Weighted cluster bounds for the extended Hubbard model on the square tube at n = 1

Spin-½ electrons move on an infinite one-dimensional lattice with sites A, B, C and D in each cell. Each cell's bonds, with the far end's cell offset in brackets, are of two types:
  α (legs): A–A(1), B–B(1), C–C(1), D–D(1), with t = 1
  β (rungs): A–B, A–D, B–C, C–D, with t = 2
Each site has four bonds.

  H = Σ_bonds [−t T_ij + V q_i q_j] + Σ_sites (U/2) q_i²,

with T_ij = Σ_σ (c†_iσ c_jσ + h.c.) and q_i = n_i − 1. Here V = 1.5 and U = 2. There is n = 1 electron per site, and e is the ground-state energy per site. How well do clusters of 2 to 8 sites bound e from below?

Bounds are rounded outwards (lower ones down, upper ones up), and levels are rounded down unless marked “about”. Unless stated otherwise, gaps and percentages come from the printed numbers.

Single bonds. Sharing each site's terms equally among its bonds writes H as a sum of two-site operators h.
  α, 4 per cell: h = −T_12 + 1.5 q_1 q_2 + 0.25(q_1² + q_2²). Its covalent and even ionic singlets form [[0, −2], [−2, −1]]. With N = 0 to 4 electrons the lowest levels are 2, −0.75, −0.5 − 0.5√17 ≥ −2.5616, −0.75 and 2.
  β, 4 per cell: h = −2 T_12 + 1.5 q_1 q_2 + 0.25(q_1² + q_2²). Its covalent and even ionic singlets form [[0, −4], [−4, −1]]. The levels are 2, −1.75, −0.5 − 0.5√65 ≥ −4.5312, −1.75 and 2.
The minima add, so e ≥ [4 × (−2.5616) + 4 × (−4.5312)]/4 = −7.0928.

Upper bounds come from trial states. Uncorrelated sites, filled at random so as to minimize just the on-site terms, have energy 0. A Hartree–Fock state in a doubled cell (densities that differ by up to 1.61 on equivalent sites) gives e ≤ −3.0051. Matrix-product states of bond dimension 16, 40 and 100 give e ≤ −2.9840, −3.0079 and −3.0117. A gap is the distance from a lower bound to −3.0117, relative to the energy 3.0117 gained over the uncorrelated sites.

Anderson's clusters. Averaging a ground state over the lattice's symmetries keeps its energy and gives equivalent terms equal means. All sites are equivalent. So if a cluster operator h has the same total coefficient, for each type of term, as one cell of H, then 4e = ⟨h⟩, which is at least the lowest level λ of h over all sectors of particle number and Sᶻ. Particle–hole symmetry makes a chemical potential unnecessary. A cluster's means refer to the lowest state of h, or to a mixture if there are several. The table gives the lower bound on e when each total is shared equally, and when the shares are optimized. Sites are named by position, so B1 is site B of cell 1.
row | sites | shape | bonds | largest sector | equal weights | optimized | gap | seconds
(a) | A0 B0 A1 | path | 1α 1β | 9 | −4.8919 | −4.8812 | 62% | <0.1
(b) | A0 B0 A1 B1 | 4-ring | 2α 2β | 36 | −4.4531 | −4.4531 | 48% | <0.1
(c) | A0 B0 C0 B1 | star | 1α 2β | 36 | −3.8476 | −3.7793 | 25% | <0.1
(d) | A0 B0 C0 D0 A1 | 4-ring, one dangling site | 1α 4β | 100 | −4.2123 | −3.7066 | 23% | 0.1
(e) | A0 A1 B1 D1 A2 | star | 2α 2β | 100 | −3.5319 | −3.4405 | 14% | <0.1
(f) | A0 B0 C0 D0 A1 B1 | two 4-rings | 2α 5β | 400 | −3.7995 | −3.4641 | 15% | 0.5
(g) | A0 A1 B1 C1 D1 A2 | 4-ring, two dangling sites | 2α 4β | 400 | −3.6259 | −3.2623 | 8.3% | 0.4
(h) | A0 B0 C0 D0 A1 B1 C1 | three 4-rings | 3α 6β | 1225 | −3.4494 | −3.3029 | 9.7% | 1
(i) | A0 B0 A1 B1 C1 D1 A2 | two 4-rings, one dangling site | 3α 5β | 1225 | −3.5819 | −3.2379 | 7.5% | 3
(j) | A0 B0 C0 D0 A1 B1 C1 D1 | six 4-rings | 4α 8β | 4900 | −3.2780 | −3.2780 | 8.8% | 2
(k) | A0 B0 A1 B1 C1 D1 A2 B2 | three 4-rings | 4α 6β | 4900 | −3.5816 | −3.1953 | 6.1% | 5
With equal weights (d), (f), (g), (i) and (k) each lose to some smaller cluster. Optimized, (g) with 6 sites beats every equal-weight row. At equal size, optimized (c) beats (b), (e) beats (d), (g) beats (f), (i) beats (h) and (k) beats (j) despite having fewer bonds.

Number the sites as listed, from 1. Row (a) has bonds α 13, β 12. Its optimized weights round to
  h = −4 T_13 − 8 T_12 + 0.91 q_1² + 1.64 q_2² + 1.45 q_3² + 6 q_1 q_3 + 6 q_1 q_2.
With 0, 1, 2, … electrons the lowest levels are about 16.00, −3.59, −19.526, −19.523, −19.526, −3.59, 16.00. The proved minimum gives e ≥ −19.5258/4 ≥ −4.8815. A separate certificate, not shown, has less rounded coefficients, and its own minimum over all particle numbers gives −4.8812.

Row (e) has bonds α 12 25, β 23 24. Its optimized weights round to
  h = −4(T_12 + T_25)/2 − 8(T_23 + T_24)/2 + 1.96(q_1² + q_5²)/2 − 1.38 q_2² + 3.42(q_3² + q_4²)/2 + 6(q_1 q_2 + q_2 q_5)/2 + 6(q_2 q_3 + q_2 q_4)/2.
The levels are about 16.00, 1.39, −13.763, −13.51, −13.32, −13.761, −13.32, −13.51, −13.763, 1.39, 16.00. The proved minimum gives e ≥ −13.7626/4 ≥ −3.4407. A separate certificate with less rounded coefficients gives −3.4405.

Row (g) has bonds α 12 26, β 23 25 34 45. Its optimized weights round to
  h = −4(T_12 + T_26)/2 − 6.33(T_23 + T_25)/2 − 1.67(T_34 + T_45)/2 + 3.85(q_1² + q_6²)/2 − 1.58 q_2² + 2.45(q_3² + q_5²)/2 − 0.72 q_4² + 6(q_1 q_2 + q_2 q_6)/2 + 5.41(q_2 q_3 + q_2 q_5)/2 + 0.59(q_3 q_4 + q_4 q_5)/2.
The levels are about 16.00, 2.90, −11.23, −11.82, −13.049, −13.050, −13.050, −13.050, −13.049, −11.82, −11.23, 2.90, 16.00. The proved minimum gives e ≥ −13.0505/4 ≥ −3.2627. A separate certificate with less rounded coefficients gives −3.2623.

Row (k) has bonds α 13 24 37 48, β 12 34 36 45 56 78. In its certificate, h is the sum over rows of the coefficient times the average of the operators.
operators | equal share | mean at equal shares (uncertified) | optimized coefficient, rounded
T_ij on β bonds, total −8:
  T_12, T_78 | 1/3 | 1.31 | −0.49
  T_34 | 1/6 | 0.16 | −2.99
  T_36, T_45 | 1/3 | 0.93 | −3.66
  T_56 | 1/6 | 1.27 | −0.86
q_i², total 4:
  q_1², q_2², q_7², q_8² | 1/2 | 0.68 | 0.89
  q_3², q_4² | 1/4 | 0.74 | 2.28
  q_5², q_6² | 1/4 | 0.64 | 0.83
q_i q_j on β bonds, total 6:
  q_1 q_2, q_7 q_8 | 1/3 | −0.59 | −1.66
  q_3 q_4 | 1/6 | −0.47 | 4.06
  q_3 q_6, q_4 q_5 | 1/3 | −0.48 | 3.83
  q_5 q_6 | 1/6 | −0.50 | −0.23
The terms that leave no choice add −4(T_13 + T_24 + T_37 + T_48)/4 + 6(q_1 q_3 + q_2 q_4 + q_3 q_7 + q_4 q_8)/4.
The levels are about 16.00, 2.42, −8.27, −10.87, −12.36, −12.48, −12.69, −12.67, −12.781, −12.67, −12.69, −12.48, −12.36, −10.87, −8.27, 2.42, 16.00. The proved minimum gives e ≥ −12.7812/4 = −3.1953. Equal weights let ⟨T_12⟩ exceed ⟨T_34⟩ by 1.15, and the optimum brings both to about 0.84.

Reweighting (k) gains 0.3863, or 68% of its gap at equal weights. By the unrounded bounds of separate runs, reweighting only T_ij gives 64% of that gain, only q_i q_j gives 7% and only q_i² gives 5%. Reweighting all but T_ij gives 42%, all but q_i q_j gives 82% and all but q_i² gives 99%.

The gap 0.1836 of (k) splits among the terms of H by the difference of their uncertified means:
term | coefficient per site | mean in the bound | in the best trial state | part of the gap
T_ij on α bonds | −1 | 0.69049 | 0.34404 | 0.346
T_ij on β bonds | −2 | 0.84128 | 0.72027 | 0.242
q_i² | 1 | 0.70790 | 0.81850 | 0.111
q_i q_j on α bonds | 1.5 | −0.49861 | −0.65820 | −0.239
q_i q_j on β bonds | 1.5 | −0.52149 | −0.70556 | −0.276

Result: −3.1953 ≤ e ≤ −3.0117, a gap of 6.1%. The lower bound comes from row (k), as worked above.